Weighted clusters for a compass-type model on the J₁–J₂ face-centred cubic lattice, K = (1, 0.6, 0.2)

Spins 1/2 with Pauli matrices σ = (X, Y, Z) sit on the infinite J₁–J₂ face-centred cubic lattice. Its 3D cell has one site (A), and A(1,0,0) is A shifted by (1,0,0) cells. Each cell's nine bonds form three symmetry classes:
class 1, K₁ = 1: x-bonds A–A(1,0,0), A–A(0,1,0), A–A(0,0,1) (first neighbours, making a connected net)
class 2, K₂ = 0.6: y-bonds A–A(1,−1,0), A–A(1,0,1), A–A(0,1,1) (first neighbours, making sheets)
class 3, K₃ = 0.2: y-bonds A–A(1,1,1), A–A(1,−1,1), A–A(1,−1,−1) (second neighbours, making separate nets)
H = Σ K σᵞᵢσᵞⱼ counts each bond once. Here γ is the bond's own axis. Bound the ground-state energy per site, e.

Bounds are rounded outwards (lower ones down, upper ones up). Unless stated otherwise, gaps and percentages come from the printed numbers.

Let k₁, k₂, k₃ be the means of ⟨σᵞσᵞ⟩ over each class. Then e = 3k₁ + 1.8 k₂ + 0.6 k₃. A site's half of its bonds splits by axis into anticommuting sums, with norms (3, 2.4) at A. Their squares add, so e ≥ −√(3² + 2.4²) ≥ −3.8419.

Any state bounds e from above. These repeat a unit along the given cell vectors, perhaps with commuting or disjoint gates on top, so that interval arithmetic can evaluate them on the infinite lattice.
optimized unit | repeated by | e ≤
two unentangled spins | (1,1,0) (1,0,1) (0,1,1) | −3 + 10⁻⁶
two spins with 18 commuting gates exp(−iθSᶻSᶻ), one a bond, in local axes | (1,1,0) (1,0,1) (0,1,1) | −3.0459
one 16-site cluster | (3,−1,0) (1,−2,1) (0,2,2) | −3.0190
one 16-site cluster joined by four 4-site gates | (3,−1,0) (1,−2,1) (0,2,2) | −3.0275

For Anderson's cluster bound, spread one cell's total couplings, 3 for k₁, 1.8 for k₂ and 0.6 for k₃, over the matching terms in a cluster, to make an operator W. Averaged over its symmetry copies, ⟨W⟩ = e in the ground state, so e ≥ λ for its lowest eigenvalue λ. The weights can be tuned, and other terms added with weights that cancel over equivalent places, since neither changes that average. These are six of 50 clusters tried with tuned weights, each the best trade-off of bound and simplicity in its size range, except III, picked as a weaker contrast:
I, A with four of its 18 neighbours: A, A(−1,1,0), A(−1,0,−1), A(0,1,0), A(0,0,−1)
II, A with six of its 18 neighbours: A, A(−1,1,0), A(−1,0,−1), A(0,1,0), A(0,0,−1), A(−1,1,−1), A(1,0,0)
III, a 6-site simplex with two of its 38 neighbours: A, A(1,0,0), A(0,0,−1), A(1,−1,0), A(0,−1,−1), A(1,−1,−1), A(0,−1,0), A(1,0,−1)
IV, a triangle with six of its 31 neighbours: A, A(1,0,0), A(0,0,−1), A(0,1,0), A(1,−1,−1), A(1,−1,0), A(0,−1,−1), A(−1,1,0), A(0,1,1)
V, A with ten of its 18 neighbours: A, A(−1,1,0), A(−1,0,−1), A(0,1,0), A(0,0,−1), A(−1,1,−1), A(1,0,0), A(0,1,1), A(0,−1,−1), A(1,−1,0), A(1,0,1)
VI, a tetrahedron with nine of its 36 neighbours: A, A(1,0,0), A(0,1,0), A(0,0,−1), A(1,1,1), A(1,−1,−1), A(−1,1,−1), A(1,−1,0), A(−1,1,0), A(1,0,1), A(−1,0,−1), A(0,1,1), A(0,−1,−1)

The table has certified lower bounds on e, with the number of free weights in brackets. The gap is from a row's best bound to the best trial state's energy, relative to that energy's magnitude, 3.0459.
cluster | sites | bonds by class | equal weights | tuned weights | added pair terms | added four-site terms | gap | seconds
I | 5 | 4+4+2 | −3.2204 | −3.2104 (3) | −3.1660 (9) | −3.1660 (24) | 3.9% | 0.1
II | 7 | 7+8+3 | −3.1461 | −3.1358 (8) | −3.1122 (24) | −3.1117 (168) | 2.2% | 1
III | 8 | 12+6+3 | −3.1980 | −3.1566 (1) | −3.1347 (3) | −3.1341 (6) | 2.9% | 0.7
IV | 9 | 9+11+5 | −3.1344 | −3.1085 (12) | −3.0792 (42) | not run | 1.1% | 2
V | 11 | 11+17+7 | −3.1113 | −3.0877 (17) | −3.0720 (72) | not run | 0.86% | 20
VI | 13 | 15+21+9 | −3.0961 | −3.0741 (7) | −3.0589 (30) | not run | 0.43% | 21
On VI, tuned weights close 44% of the gap from −3.0961 and added pair terms 30%. The 7 sites of II beat the 8 of III by 0.0224.

Number the sites of VI from 1 to 13. Each row's terms share its weight evenly.
for | terms | equal weight | mean in a ground state of that W | tuned weight
k₁ | 1–2, 1–3, 1–4 | 0.6 | −0.959 | 2.27
k₁ | 2–8, 2–10, 3–9, 3–12, 4–11, 4–13 | 1.2 | −0.968 | 0.53
k₁ | 5–10, 5–12, 6–8, 6–13, 7–9, 7–11 | 1.2 | −0.974 | 0.2
k₂ | 1–8, 1–9, 1–10, 1–11, 1–12, 1–13 | 18/35 | −0.070 | 0.86
k₂ | 2–3, 2–4, 3–4 | 9/35 | −0.059 | 0.41
k₂ | 2–5, 2–6, 3–5, 3–7, 4–6, 4–7 | 18/35 | −0.083 | 0.37
k₂ | 8–10, 9–12, 11–13 | 9/35 | −0.101 | 0.08
k₂ | 8–13, 9–11, 10–12 | 9/35 | −0.100 | 0.08
k₃ | 1–5, 1–6, 1–7 | 0.2 | −0.078 | 0.27
k₃ | 2–12, 2–13, 3–10, 3–11, 4–8, 4–9 | 0.4 | −0.075 | 0.33
Equal weights let k₂ be −0.101 on 8–10 but −0.059 on the equivalent 2–3. Tuning gives these two terms the weights 0.027 and 0.14, and both means become −0.065 in a mixture of the tuned W's lowest states. With these rounded weights, interval Cholesky factorization proves W ≥ −3.0741, so e ≥ −3.0741.

That optimum still tells apart operators that the lattice makes equivalent. Added terms equalize the sets (a) and (b) in turn, each the best of up to four tried, using three of the 23 further free weights.
set | added terms | mean just before its turn | weight
(a) | Y₁Y₂, Y₁Y₃, Y₁Y₄ | 0.016 | −0.01
(a) | Y₂Y₁₀, Y₃Y₁₂, Y₂Y₈, Y₃Y₉, Y₄Y₁₁, Y₄Y₁₃ | 0.003 | −0.05
(a) | Y₆Y₈, Y₇Y₉, Y₅Y₁₀, Y₇Y₁₁, Y₅Y₁₂, Y₆Y₁₃ | 0.075 | 0.06
(b) | Y₃Y₆, Y₄Y₅, Y₂Y₇ | 0.006 | −0.03
(b) | Y₉Y₁₀, Y₉Y₁₃, Y₈Y₁₁, Y₁₁Y₁₂, Y₈Y₁₂, Y₁₀Y₁₃ | 0.051 | 0.03
The ten earlier weights are now 2.58, 0.19, 0.23, 0.94, 0.37, 0.37, 0.06, 0.06, 0.32, 0.28. With this rounding, W ≥ −3.0710, so e ≥ −3.0710, a gain of 0.0031. With unrounded weights, the two steps bring 74% and 26% of the gain. The table's −3.0589 comes from a separate certificate, with all 30 free weights tuned to seven decimals.

The best lower bound is the table's entry for VI with added pair terms, whose certificate isn't printed. So −3.0589 ≤ e ≤ −3.0459, which is 0.0459 to 0.0589 below the unentangled state's −3.
uncertified mean | optimum of cluster VI | best trial state | difference × coefficient in e
k₁ | −0.9789 | −0.9859 | −0.0210
k₂ | −0.0538 | −0.0432 | 0.0191
k₃ | −0.0420 | −0.0170 | 0.0150
The last column adds up to 0.0131, which differs from cluster VI's gap of 0.0130 owing to rounding.

Retuning cluster V, without added terms, at other values of K₂ gives these bounds, beside its uncertified means:
K₂ | e ≥ | k₁ | k₂ | k₃
0 | −3.0201 | −0.99 | 0.00 | −0.07
0.2 | −3.0282 | −0.99 | −0.03 | −0.07
0.4 | −3.0509 | −0.98 | −0.05 | −0.08
0.8 | −3.1381 | −0.95 | −0.10 | −0.09
1 | −3.2015 | −0.93 | −0.12 | −0.10
1.4 | −3.3656 | −0.88 | −0.16 | −0.11
Used as a trial state at another K₂, the original ground state has energy e + (3k₂)(K₂ − 0.6), which can't be below that row's bound. Since e ≤ −3.0459, K₂ = 1 gives k₂ ≥ (−3.2015 + 3.0459)/1.2 ≥ −0.130 and K₂ = 0.2 gives k₂ ≤ (−3.0282 + 3.0459)/(−1.2) ≤ −0.014.